SU(2) electrons at fillings 2/5, 9/10 and 4/3 of the lowest Landau level, near a weaker dielectric

Electrons with two degenerate flavours on the infinite plane are confined to the lowest Landau level, with ν particles per flux quantum. Lengths are in magnetic lengths ℓ, and energies in e²/ℓ. A half-space with 0.25 times the host's permittivity begins at distance 3, which gives each unit charge an image 0.6. The pair potential is v(r) = 1/r + 0.6/√(r² + 36), with transform v̂(k) = 2π(1 + 0.6 exp(−6k))/k. We bound ε, the least interaction energy per particle less the uniform mean field, over all flavour states, in this projected model.

Bounds are rounded outwards: lower ones and their terms down, and upper ones (the trial states' energies) up. Gaps and percentages come from the printed numbers.

The guiding centres Rⱼ have a structure factor s = ⟨|Σⱼ exp(ik·Rⱼ)|²⟩/N ≥ 0, averaged over angles and without the mean density's peak. Write x = k² and [f] = ∫s f exp(−x/2) dx. A particle has on average aₘ = 2ν − 2(−1)ᵐ + [Lₘ] ≥ 0 partners of relative angular momentum m, with Laguerre's Lₘ(x). Swapping a pair's flavours gives −(−1)ᵐ, so the SU(2) generators' structure factor, also nonnegative, has moments [Lₘ]′ = 3 − (3/2)aₘ for even m and −3 + (1/2)aₘ for odd m. Pairs of holes can't be negative in number either, so aₘ ≥ 12 − 12/ν for odd m and 4 − 4/ν for even m. With U = v̂/(4π), ε = ε₀ + [U]/2, where ε₀ = −½∫U exp(−x/2) dx = −0.67538, rounded down. Since s ≥ 0, any W ≤ U has [W] ≤ [U], and any Y ≥ 0 has [Y] ≥ 0. A certificate is a W whose moment the constraints bound from below. Interval arithmetic proves each inequality for all x > 0.

ν = 2/5.
W = 0.3695L₀ + 0.042L₁ = 0.4115 − 0.042x ≤ U
Y = 0.001L₀ ≥ 0

x | 0.5 | 1 | 2 | 3.3 | 7 | 10 | 15
U | 0.7132 | 0.5007 | 0.3536 | 0.2752 | 0.1890 | 0.1581 | 0.1291
W | 0.3905 | 0.3695 | 0.3275 | 0.2729 | 0.1175 | −0.0085 | −0.2185
Y | 0.0010 | 0.0010 | 0.0010 | 0.0010 | 0.0010 | 0.0010 | 0.0010

So [W] − [Y]′ = 0.652 − 0.823ν + 0.371a₀ + 0.042a₁, and ε ≥ −0.6754 + 0.1614 = −0.5140.

ν = 9/10.
W = 0.2006L₀ − 0.00025L₁ − 0.00165L₂ + 0.00005L₃ = 0.19875 + 0.0034x − 0.0015x²/2 − 0.00005x³/6 ≤ U
Y = 0.0008L₀ − 0.0005L₁ + 0.0011L₂ − 0.0001L₃ = 0.0013 − 0.0014x + 0.0008x²/2 + 0.0001x³/6 ≥ 0

x | 0.5 | 1 | 1.6 | 4 | 8.5 | 15 | 48.9
U | 0.7132 | 0.5007 | 0.3954 | 0.2500 | 0.1715 | 0.1291 | 0.0715
W | 0.2003 | 0.2014 | 0.2022 | 0.1998 | 0.1683 | 0.0529 | −2.403
Y | 0.0007 | 0.0003 | 0.0002 | 0.0032 | 0.0285 | 0.1266 | 2.838

So [W] − [Y]′ = 0.3908 − 0.3975ν + 0.2018a₀ + 0.0001a₃, and ε ≥ −0.67538 + 0.01652 = −0.65886.

ν = 4/3.
W = 0.289L₀ + 0.017L₁ = 0.306 − 0.017x ≤ U

x | 0.5 | 1 | 2 | 4 | 6 | 10 | 15
U | 0.7132 | 0.5007 | 0.3536 | 0.2500 | 0.2041 | 0.1581 | 0.1291
W | 0.2975 | 0.2890 | 0.2720 | 0.2380 | 0.2040 | 0.1360 | 0.0510

So [W] = 0.068 + 0.289(a₀ − 1) + 0.017(a₁ − 3), and ε ≥ −0.67538 + 0.03400 = −0.64138.

Upper bounds come from Hartree–Fock states with full flavours and one partly filled. Uniform occupation f of a flavour gives its particles fε₀.

State | ν = 2/5 | ν = 9/10 | ν = 4/3
uniform occupation | −0.270 | −0.6078 | −0.5628
stripes | −0.437 (period 4.2) | −0.6276 (period 6.9) | −0.6080 (period 4.4)
triangular Wigner crystal | −0.459 | −0.6319 (of holes) | −0.6155
triangular crystal of 2-particle bubbles | −0.438 | −0.6182 (of holes) | −0.6064

Optimized lower bounds follow, first from the pair constraints up to a given m, and last with one group of them left out.

Constraints | ν = 2/5 | ν = 9/10 | ν = 4/3 | Time
s ≥ 0 alone | −0.676 | −0.6754 | −0.6754 | –
m ≤ 1 | −0.512 | −0.6642 | −0.6414 | 0.05 s
m ≤ 3 | −0.508 | −0.6583 | −0.6414 | 0.06 s
m ≤ 5 | −0.508 | −0.6581 | −0.6406 | 0.07 s
m ≤ 7 | −0.507 | −0.6578 | −0.6398 | 0.09 s
m ≤ 11 | −0.507 | −0.6575 | −0.6394 | 0.2 s
m ≤ 15 | −0.507 | −0.6574 | −0.6392 | 0.2 s
m ≤ 19 | −0.507 | −0.6574 | −0.6391 | 0.3 s
m ≤ 19 without aₘ ≥ 0 | −0.676 | −0.6754 | −0.6391 | –
m ≤ 19 without the flavour channel | −0.507 | −0.6581 | −0.6411 | –
m ≤ 19 without hole pairs | – | – | −0.6754 | –

With gaps relative to the best trial energy:
At ν = 2/5, −0.507 ≤ ε ≤ −0.459 (10%); at maximal polarization, the pair constraints of the one partly filled flavour give ε ≥ −0.505.
At ν = 9/10, −0.6574 ≤ ε ≤ −0.6319 (4.0%); at maximal polarization, the pair constraints of the one partly filled flavour give ε ≥ −0.6327.
At ν = 4/3, −0.6391 ≤ ε ≤ −0.6155 (3.8%); at maximal polarization, the pair constraints of the one partly filled flavour give ε ≥ −0.6244.

The first amplitudes at the relaxations' optima are uncertified, and 0 means under 0.0005.

m | 0 | 1 | 2 | 3 | 4 | 5 | 6 | 7
pseudopotential Vₘ | 0.981 | 0.534 | 0.420 | 0.361 | 0.323 | 0.296 | 0.276 | 0.259
ν = 2/5: aₘ with pair constraints | 0 | 0 | 0 | 0.83 | 3.48 | 1.87 | 0 | 0
in the best trial state | 0 | 0.58 | 0 | 2.01 | 0 | 2.11 | 0 | 1.28
ν = 9/10: aₘ with pair constraints | 0 | 2.43 | 3.19 | 0.47 | 0.62 | 3.08 | 0.78 | 5.50
in the best trial state | 0 | 3.56 | 0 | 3.56 | 0 | 3.56 | 0 | 3.56
ν = 4/3: aₘ with pair constraints | 1.00 | 3.20 | 2.53 | 4.36 | 1.00 | 3.00 | 1.00 | 4.81